The third gap of the optical superlattice −cos 2x + 0.5 cos 4x − 1.5 cos 6x

An atom on the infinite line has H = −d²/dx² + V with V = −cos 2x + 0.5 cos 4x − 1.5 cos 6x, of period π, in recoil units. Bound the gap between bands 3 and 4.

Bounds are rounded outwards (lower ones down, upper ones up). Percentages, and bounds on the gap for this V, come from the printed numbers.

V is even, so by Floquet theory gap n lies between the levels aₙ and bₙ that grow out of cos nx and sin nx. Here they are a₃ and b₃, of antiperiod π. Subdividing the period proves V ≥ v = −2.01, against −3 from the amplitudes alone.

a₃ is the second level among cos x, cos 3x, cos 5x, …, where
V cos x = −0.5 cos x − 0.25 cos 3x − 0.5 cos 5x − 0.75 cos 7x
V cos 3x = −0.25 cos x − 0.75 cos 3x − 0.5 cos 5x + 0.25 cos 7x − 0.75 cos 9x
V cos 5x = −0.5 cos x − 0.5 cos 3x − 0.5 cos 7x + 0.25 cos 9x − 0.75 cos 11x
Twice the mean of f(H − E)g, for f and g up to cos 5x, is the matrix

  [0.5 − E, −0.25, −0.5]
  [−0.25, 8.25 − E, −0.5]
  [−0.5, −0.5, 25 − E]

At E = 8.245 its pivots in Gaussian elimination (exact in sign) are −7.75, 0.0131 and −1.13. As two are negative, min–max gives a₃ < 8.245. On the omitted waves H − E ≥ q² + v − E, where q ≥ 7 is the wave number. So the Schur complement is at least the matrix minus Σ uuᵀ/(q² + v − E), with u each wave's column of couplings. For the lower bound take E = 8.234:

omitted | u | denominator
cos 7x | (−0.75, 0.25, −0.5) | 49 − 2.01 − 8.234 = 38.756
cos 9x | (0, −0.75, 0.25) | 81 − 2.01 − 8.234 = 70.756
cos 11x | (0, 0, −0.75) | 121 − 2.01 − 8.234 = 110.756

The entries that change are
(1, 1): −7.734 − 0.5625/38.756 ≈ −7.748514
(1, 2): −0.25 + 0.1875/38.756 ≈ −0.245162
(1, 3): −0.5 − 0.375/38.756 ≈ −0.509676
(2, 2): 0.016 − 0.0625/38.756 − 0.5625/70.756 ≈ 0.006437
(2, 3): −0.5 + 0.125/38.756 + 0.1875/70.756 ≈ −0.494125
(3, 3): 16.766 − 0.25/38.756 − 0.0625/70.756 − 0.5625/110.756 ≈ 16.753587

The pivots become −7.75, 0.0142 and 0.690. As only one is negative, a₃ ≥ 8.234.

b₃ is the second level among sin x, sin 3x, sin 5x, …, where
V sin x = 0.5 sin x − 0.75 sin 3x + sin 5x − 0.75 sin 7x
V sin 3x = −0.75 sin x + 0.75 sin 3x − 0.5 sin 5x + 0.25 sin 7x − 0.75 sin 9x
V sin 5x = sin x − 0.5 sin 3x − 0.5 sin 7x + 0.25 sin 9x − 0.75 sin 11x
Up to sin 5x the matrix is

  [1.5 − E, −0.75, 1]
  [−0.75, 9.75 − E, −0.5]
  [1, −0.5, 25 − E]

At E = 9.796 its pivots are −8.30, 0.0218 and −0.663. As two are negative, b₃ < 9.796. For the lower bound take E = 9.784:

omitted | u | denominator
sin 7x | (−0.75, 0.25, −0.5) | 49 − 2.01 − 9.784 = 37.206
sin 9x | (0, −0.75, 0.25) | 81 − 2.01 − 9.784 = 69.206
sin 11x | (0, 0, −0.75) | 121 − 2.01 − 9.784 = 109.206

The entries that change are
(1, 1): −8.284 − 0.5625/37.206 ≈ −8.299119
(1, 2): −0.75 + 0.1875/37.206 ≈ −0.744960
(1, 3): 1 − 0.375/37.206 ≈ 0.989921
(2, 2): −0.034 − 0.0625/37.206 − 0.5625/69.206 ≈ −0.043808
(2, 3): −0.5 + 0.125/37.206 + 0.1875/69.206 ≈ −0.493931
(3, 3): 15.216 − 0.25/37.206 − 0.0625/69.206 − 0.5625/109.206 ≈ 15.203227

The pivots become −8.30, 0.0231 and 0.594. As only one is negative, b₃ ≥ 9.784.

So 1.539 ≤ b₃ − a₃ ≤ 1.562. With other numbers of waves in each sector:

waves | a₃ | b₃ | uncertainty/gap | time
2 | [8.232, 8.259] | [9.780, 9.818] | 4.2% | 3 ms
3 | [8.2345, 8.2442] | [9.784, 9.796] | 1.4% | 2 ms
4 | [8.2347, 8.2425] | [9.7850, 9.7929] | 1.0% | 2 ms
5 | [8.2349448, 8.2349526] | [9.785299, 9.785312] | 0.0013% | 2 ms
6 | [8.23494501, 8.23494560] | [9.78529925, 9.78529993] | 8.2×10⁻⁵% | 2 ms

The gap therefore lies in [1.55035365, 1.55035492]. Against b₃ ≈ 9.785299, the upper bound from three waves, 9.795066, is 0.009767 too high and the lower one, 9.784886, is 0.000413 too low. Using the smallest denominator throughout would leave it 0.007180 too low. Aronszajn's projection of V − v on the same waves leaves it 0.000365 too low.

Perturbatively, a₃ − b₃ is about twice the amplitude for scattering from wave number −3 to 3. Keeping only forward steps:
−3 → −1 → 1 → 3: (−0.5)×(−0.5)×(−0.5)/(8×8) ≈ −0.00195
−3 → −1 → 3: (−0.5)×0.25/8 ≈ −0.0156
−3 → 1 → 3: 0.25×(−0.5)/8 ≈ −0.0156
−3 → 3: −0.75
Twice their sum is about −1.57, which is 1.01 times the true value.

Changing one amplitude:

amplitude of cos 6x | a₃ − b₃
1.5 | [1.41, 1.42]
0 | [−0.0659, −0.0658]
−0.75 | [−0.809, −0.808]
−1.5 | [−1.56, −1.55]
−3 | [−3.04, −3.03]
−4.5 | [−4.52, −4.51]

The change of sign proves that gap 3 closes for some amplitude between 0 and 1.5.